Does a sum of classical squares stay positive?

(a) On the line, with [x, p] = i, let H be the Weyl-ordered operator with the symbol h = (2x² + p² − 2)² + 4p². Prove or refute the claim H ≥ 0, and enclose E₀, the infimum of ⟨H⟩.
(b) As in (a), with h = (3x² + p² − 2)² + 4p².
(c) As in (a), with h = (4x² + p² − 2)² + 4p².

Bounds are rounded outwards (lower ones down, upper ones up). Gaps and percentages come from the rounded numbers as printed.

(a) Expanded, h = 4x⁴ + 4x²p² + p⁴ − 8x² + 4. Weyl ordering turns x²p² into px²p − 1/2. So H = p⁴ + 4px²p + 4x⁴ − 8x² + 2.

H is real, so take ψ real. Products are reduced by parts: ∫fψψ′ = −½∫f′ψ², ∫fψ′ψ″ = −½∫f′ψ′² and ∫fψψ″ = ∫(½f″ψ² − fψ′²).

The squares
  ‖ψ″ − 2x²ψ + (23/10)ψ‖² = ⟨p⁴ + 4px²p − (23/5)p² + 4x⁴ − (46/5)x² + 129/100⟩
  (23/5)‖ψ′ + (1/2)xψ‖² = ⟨(23/5)p² + (23/20)x² − 23/10⟩
  (1/20)‖xψ‖² = ⟨(1/20)x²⟩
add up to ⟨H − 301/100⟩, so E₀ ≥ 301/100 = 3.01.

Mixing xψ′ into the squares does better:
  ‖ψ″ + 2x²ψ + (14/5)xψ′ + ψ‖² = ⟨p⁴ + (96/25)px²p − (24/5)p² + 4x⁴ − (64/5)x² + 11/5⟩
  (4/25)‖xψ′‖² = ⟨(4/25)px²p⟩
  (24/5)‖ψ′ + xψ‖² = ⟨(24/5)p² + (24/5)x² − 24/5⟩
These add up to ⟨H − 23/5⟩, so E₀ ≥ 23/5 = 4.6.

The state e^(−x²/2) has ⟨p⁴⟩ = 3/4, ⟨px²p⟩ = 3/4, ⟨x⁴⟩ = 3/4 and ⟨x²⟩ = 1/2, so E₀ ≤ 3/4 + 3 + 3 − 4 + 2 = 19/4 = 4.75.

So 4.600 ≤ E₀ ≤ 4.750, a gap of 3.2% of |E₀|. Numerically (uncertified) E₀ ≈ 4.7323. On the same scale the lower bounds 3.010 and 4.600 miss it by 36% and 2.8%, and the upper by 0.37%. The claim holds here. It can fail: the symbol x²p² gives px²p − 1/2, whose infimum is −1/4.

(b) Expanded, h = 9x⁴ + 6x²p² + p⁴ − 12x² + 4. So H = p⁴ + 6px²p + 9x⁴ − 12x² + 1.

The squares
  ‖ψ″ − 3x²ψ + (39/16)ψ‖² = ⟨p⁴ + 6px²p − (39/8)p² + 9x⁴ − (117/8)x² − 15/256⟩
  (39/8)‖ψ′ + (19/26)xψ‖² = ⟨(39/8)p² + (1083/416)x² − 57/16⟩
  (9/416)‖xψ‖² = ⟨(9/416)x²⟩
add up to ⟨H − 1183/256⟩, so E₀ ≥ 1183/256 > 4.621.

Mixing xψ′ into the squares does better:
  ‖ψ″ + 3x²ψ + (69/20)xψ′ + (13/10)ψ‖² = ⟨p⁴ + (2361/400)px²p − (121/20)p² + 9x⁴ − (93/4)x² + 641/200⟩
  (39/400)‖xψ′ + (2/3)ψ‖² = ⟨(39/400)px²p − 13/600⟩
  (121/20)‖ψ′ + (15/11)xψ‖² = ⟨(121/20)p² + (45/4)x² − 33/4⟩
These add up to ⟨H − 91/15⟩, so E₀ ≥ 91/15 > 6.066.

The state e^(−2x²/3) has ⟨p⁴⟩ = 4/3, ⟨px²p⟩ = 3/4, ⟨x⁴⟩ = 27/64 and ⟨x²⟩ = 3/8, so E₀ ≤ 4/3 + 9/2 + 243/64 − 9/2 + 1 = 1177/192 < 6.131.

So 6.066 ≤ E₀ ≤ 6.131, a gap of 1.1% of |E₀|. Numerically (uncertified) E₀ ≈ 6.1212. On the same scale the lower bounds 4.621 and 6.066 miss it by 25% and 0.90%, and the upper by 0.16%. The claim holds here.

(c) Expanded, h = 16x⁴ + 8x²p² + p⁴ − 16x² + 4. So H = p⁴ + 8px²p + 16x⁴ − 16x².

The squares
  ‖ψ″ − 4x²ψ + (13/5)ψ‖² = ⟨p⁴ + 8px²p − (26/5)p² + 16x⁴ − (104/5)x² − 31/25⟩
  (26/5)‖ψ′ + (49/52)xψ‖² = ⟨(26/5)p² + (2401/520)x² − 49/10⟩
  (19/104)‖xψ‖² = ⟨(19/104)x²⟩
add up to ⟨H − 307/50⟩, so E₀ ≥ 307/50 = 6.14.

Mixing xψ′ into the squares does better:
  ‖ψ″ + 4x²ψ + 4xψ′ + (5/3)ψ‖² = ⟨p⁴ + 8px²p − (22/3)p² + 16x⁴ − (104/3)x² + 37/9⟩
  (22/3)‖ψ′ + (35/22)xψ‖² = ⟨(22/3)p² + (1225/66)x² − 35/3⟩
  (7/66)‖xψ‖² = ⟨(7/66)x²⟩
These add up to ⟨H − 68/9⟩, so E₀ ≥ 68/9 > 7.5555.

The state e^(−5x²/6) has ⟨p⁴⟩ = 25/12, ⟨px²p⟩ = 3/4, ⟨x⁴⟩ = 27/100 and ⟨x²⟩ = 3/10, so E₀ ≤ 25/12 + 6 + 108/25 − 24/5 = 2281/300 < 7.6034.

So 7.5555 ≤ E₀ ≤ 7.6034, a gap of 0.63% of |E₀|. Numerically (uncertified) E₀ ≈ 7.59866. On the same scale the lower bounds 6.1400 and 7.5555 miss it by 19% and 0.57%, and the upper by 0.062%. The claim holds here.